Zero-point energy of HSbCl with the exact kinetic energy

In HSbCl, let ρ₁ and ρ₂ be the vectors from the central Sb to H and Cl, in units of 1.723 and 2.374 Å, and θ the angle between them. Put uᵢ = 1/|ρᵢ|, zᵢ = 1 − uᵢ and d = cos θ + 0.063. With the commonest isotopes and the centre of mass removed, in cm⁻¹,

H = −5.634∇₁² − 0.08554∇₂² − (0.2167∇₁ + 0.1573∇₂)² + V₁ + V₂ + (5.634u₁² + 0.08554u₂²)(3000d² + 720d³) + W,
V₁ = 159000z₁² − 53000z₁³ + 40000z₁⁶,
V₂ = 285000z₂² − 563000z₂³ + 80000000z₂⁶,
W = 5900z₁z₂ + 6300z₁u₁d − 11000z₂u₁d.

The potential was fitted to B3LYP/def2-TZVPP gradients near equilibrium, except for the sixth powers, which were added to keep each Vᵢ above most of its quadratic term. The rounded numbers define H. Bound the lowest of its levels E₀ ≤ E₁ ≤ … with zero angular momentum. All claims are about this model, not about experiment.

Bounds, including any figure marked "at least", are rounded outwards (lower ones down, upper ones up), and the coefficients of inequalities in the safe direction. Gaps and percentages come from the printed bounds.

Three steps lead to a solvable operator below H. The term with the sum of gradients is the central Sb atom's kinetic energy, which is nonnegative and is dropped. By Sturm's theorem V₁ ≥ 131000z₁² and V₂ ≥ 234000z₂². And completing squares, 5900z₁z₂ ≥ −896z₁² − 9720z₂², 6300z₁u₁d ≥ −6650z₁² − 265·5.634u₁²d² and −11000z₂u₁d ≥ −20300z₂² − 265·5.634u₁²d²; the bend on the other bond is lowered by the same 530d², to match.

At zero angular momentum ψ depends only on the lengths ρᵢ and on c = cos θ, and on ρ₁ρ₂ψ each −∇ᵢ² acts as −∂²/∂ρᵢ² + uᵢ²L², with L² = −∂_c(1 − c²)∂_c. What is left therefore separates, since both bonds see the same angular operator L² + 2470d² + 720d³. Its lowest levels λ are at least 48.78 and 146.57, as found in Legendre polynomials with the potential among high degrees replaced by its minimum.

Each bond is then a Kratzer problem k(−∂²/∂ρ² + λu²) + Dz², with levels D(1 − g/n²) for g = D/k and n = v + ½ + √(g + λ + ¼), v = 0, 1, …. For Sb–H, k = 5.634 and D = 131000 − 896 − 6650 = 123454, so g ≈ 21912.3 and the lowest has n − √g ≈ 0.665518 and an energy of at least 1102.62. For Sb–Cl, k = 0.08554 and D = 234000 − 9720 − 20300 = 203980, so g ≈ 2384620 and the lowest has n − √g ≈ 0.515875 and an energy of at least 136.21. Adding the two bonds' energies at the same λ, for quanta (v₁, v₂, angular), gives E₀ ≥ 1238.83 from (0, 0, 0), E₁ ≥ 1502.5 from (0, 1, 0), E₂ ≥ 1765.65 from (0, 2, 0) and E₃ ≥ 1787.77 from (0, 0, 1) (100 ms).

That bound on E₀ is 188.9 under the best upper bound below, or 13% of E₀. In the best trial state below (uncertified), the central atom's kinetic energy accounts for 25.2 of it, the lowered stretching curves for 97.4 and the cross terms for 57.9; the other 8.4 is gained by relaxing the state.

Now take ρ₁^167.6 exp(−167ρ₁) ρ₂^1609.5 exp(−1608ρ₂) (1 − cos θ)^29(1 + cos θ)^25 times a polynomial in ρ₁, ρ₂ and cos θ. All integrals are rational multiples of its norm (4.4 s). The Ritz energy ε is an upper bound, and with E₁ ≥ 1502.5 and the variance σ², Temple's lower bound is ε − σ²/(1502.5 − ε), provided that the denominator is positive.

degree | functions | ε | σ² | Temple's bound | gap/E₀
0 | 1 | 1429.8 | 2957 | 1389.0 | 2.9%
2 | 10 | 1428.0 | 736.3 | 1418.0 | 0.70%
4 | 35 | 1427.72 | 9.909 | 1427.58 | 0.0098%
6 | 84 | 1427.717 | 0.8182 | 1427.706 | 0.00077%
8 | 165 | 1427.71678 | 0.07292 | 1427.71579 | 6.9×10⁻⁵%
10 | 286 | 1427.71676 | 0.008895 | 1427.71663 | 9.1×10⁻⁶%

So 1427.71663 ≤ E₀ ≤ 1427.71676 for HSbCl. The harmonic frequencies of this H are 1901.5, 627.5 and 353.4, and half their sum, 1441.2, is too high by at least 13. The best state has ⟨z₁⟩ = 0.00941, ⟨z₂⟩ = 0.00138 and ⟨d⟩ = −0.0049, uncertified.

Gaps and ratios use the printed bounds unless stated. Intermediate decimals and uncertified values are each rounded from full precision, but the half sum and the gain from relaxing use the printed ones. The final lower bound is the row of degree 10.